The total spin of the ground state of a Heisenberg magnet on a graph of seven sites and eight bonds

Site i has spin sᵢ and spin vector Sᵢ (ħ = 1). How large can the total spin of a ground state be, and how much does a larger spin cost?
  (a) H = 2S₁·S₂ + 2S₂·S₃ + S₂·S₄ − S₃·S₅ + S₄·S₅ − S₄·S₆ − S₅·S₇ + 2S₆·S₇, with all spins 1/2
  (b) H = 3S₁·S₂ + S₂·S₃ + 4S₂·S₄ + S₃·S₅ + S₄·S₅ + S₄·S₆ + S₅·S₇ + 3S₆·S₇, with all spins 1/2

Bounds are rounded outwards (lower ones down, upper ones up). Percentages come from the rounded numbers as printed.

(a) First take −3a + 3b + c, where a = (1,2)(4,5)(6,7), b = (2,3)(4,5)(6,7), c = (1,2)(4,7)(5,6) are products of singlets (↑↓ − ↓↑)/√2, with the free spin up. Between two of them, Sᵢ·Sⱼ is −3/4 or 3/4 times the overlap if their bonds link i to j in an odd or even number of steps, and otherwise 0. So
  ⟨a|H|a⟩ = (3/4)(−2 − 1 − 2) = −15/4
  ⟨a|b⟩ = −1/2, ⟨a|H|b⟩ = (−3/8)(−2 − 2 − 1 − 2) = 21/8
  ⟨a|c⟩ = −1/2, ⟨a|H|c⟩ = (−3/8)(−2 − 1 − 1 − 1 − 2) = 21/8
  ⟨b|H|b⟩ = (3/4)(−2 − 1 − 2) = −15/4
  ⟨b|c⟩ = 1/4, ⟨b|H|c⟩ = (3/16)(−2 − 2 − 1 − 1 − 1 − 2) = −27/16
  ⟨c|H|c⟩ = (3/4)(−2) = −3/2
and ⟨H⟩ = [9·(−15/4) − 18·(21/8) − 6·(21/8) + 9·(−15/4) + 6·(−27/16) − 3/2]/[9 − 18·(−1/2) − 6·(−1/2) + 9 + 6·(1/4) + 1] = −1137/260 ≤ −4.3730.

If the spins of two groups of sites add up to p ≥ q, the scalar product of their spin vectors is at least −q(p + 1). Two groups of sites whose spins add up to p and q have, at total spin S, a scalar product of at least [S(S+1) − p(p+1) − q(q+1)]/2. When a block's field μ equals one of its allowed values of S, S(S+1)/2 − μS is least there. A multiplet of spin 3/2 or more has a member with Σᵢ Sᵢᶻ ≥ 3/2. On it, write H as the sum of the left sides in
  −S₃·S₅ ≥ −1/4
  −S₄·S₆ ≥ −1/4
  −S₅·S₇ ≥ −1/4
  S₄·S₅ − (S₄ + S₅)ᶻ ≥ (2 − 2·(3/4))/2 − 1 = −3/4
  S₆·S₇ ≥ −(1/2)·(3/2) = −3/4
  S₆·S₇ − (S₆ + S₇)ᶻ ≥ −3/4
  (1/3)S₂·(S₁ + S₃) ≥ −(1/3)·(1/2)·2 = −1/3
  (2/3)[S₂·(S₁ + S₃) − (3/2)(S₁ + S₂ + S₃)ᶻ] ≥ (2/3)[(15/4 − 3/4 − 2)/2 − 9/4] = −7/6
  S₂·(S₁ + S₃ + S₄) ≥ −(1/2)·(5/2) = −5/4
  Σᵢ Sᵢᶻ ≥ 3/2
The shared terms add up: −1 + 1 = 0 for S₄ᶻ, S₅ᶻ, S₆ᶻ, S₇ᶻ; 1 + 1 = 2 for S₆·S₇; 1/3 + 2/3 + 1 = 2 for S₁·S₂, S₂·S₃; −(2/3)·(3/2) + 1 = 0 for S₂ᶻ, S₁ᶻ, S₃ᶻ. So its energy is at least −17/4 = −4.25.

Every ground state therefore has spin 1/2, and reaching spin 3/2 costs at least −17/4 + 1137/260 = 8/65 ≥ 0.1230. Numerically (uncertified) the two energies are −4.477 and −3.788, so that is 18% of the true cost.

(b) First take −2a + 3b + c, where a = (1,2)(4,5)(6,7), b = (2,4)(3,5)(6,7), c = (1,5)(2,3)(6,7). So
  ⟨a|H|a⟩ = (3/4)(−3 − 1 − 3) = −21/4
  ⟨a|b⟩ = −1/4, ⟨a|H|b⟩ = (−3/16)(−3 − 1 − 4 − 1 − 1 − 3) = 39/16
  ⟨a|c⟩ = −1/4, ⟨a|H|c⟩ = (−3/16)(−3 − 1 − 4 − 1 − 1 − 3) = 39/16
  ⟨b|H|b⟩ = (3/4)(−4 − 1 − 3) = −6
  ⟨b|c⟩ = 1/4, ⟨b|H|c⟩ = (3/16)(−3 − 1 − 4 − 1 − 1 − 3) = −39/16
  ⟨c|H|c⟩ = (3/4)(−1 − 3) = −3
and ⟨H⟩ = [4·(−21/4) − 12·(39/16) − 4·(39/16) + 9·(−6) + 6·(−39/16) − 3]/[4 − 12·(−1/4) − 4·(−1/4) + 9 + 6·(1/4) + 1] = −27/4 = −6.75.

A multiplet of spin 3/2 or more has a member with Σᵢ Sᵢᶻ ≥ 3/2. On it, write H as the sum of the left sides in
  (5/3)S₂·S₄ ≥ −(5/3)·(1/2)·(3/2) = −5/4
  S₃·S₅ − (S₃ + S₅)ᶻ ≥ −3/4
  S₆·S₇ ≥ −3/4
  S₆·S₇ − (S₆ + S₇)ᶻ ≥ −3/4
  (2/3)[S₂·(S₁ + S₃) − (3/2)(S₁ + S₂ + S₃)ᶻ] ≥ −7/6
  (4/3)S₂·(S₁ + S₄) ≥ −(4/3)·(1/2)·2 = −4/3
  (2/3)[S₂·(S₁ + S₄) − (3/2)(S₁ + S₂ + S₄)ᶻ] ≥ −7/6
  (1/3)S₂·(S₁ + S₃ + S₄) ≥ −(1/3)·(1/2)·(5/2) = −5/12
  (S₄ + S₇)·(S₅ + S₆) − (S₄ + S₅ + S₆ + S₇)ᶻ ≥ (2 − 2·2)/2 − 1 = −2
  2Σᵢ Sᵢᶻ ≥ 3
Here 5/3 + 4/3 + 2/3 + 1/3 = 4 for S₂·S₄; −1 − (2/3)·(3/2) + 2 = 0 for S₃ᶻ; −1 − 1 + 2 = 0 for S₅ᶻ, S₆ᶻ, S₇ᶻ; 1 + 1 + 1 = 3 for S₆·S₇; 2/3 + 4/3 + 2/3 + 1/3 = 3 for S₁·S₂; 2/3 + 1/3 = 1 for S₂·S₃; −(2/3)·(3/2) − (2/3)·(3/2) + 2 = 0 for S₂ᶻ, S₁ᶻ; −(2/3)·(3/2) − 1 + 2 = 0 for S₄ᶻ. So its energy is at least −79/12 ≥ −6.5834.

Every ground state therefore has spin 1/2, and reaching spin 3/2 costs at least −79/12 + 27/4 = 1/6 ≥ 0.1666. Numerically the two energies are −6.935 and −5.677, so that is 13% of the true cost.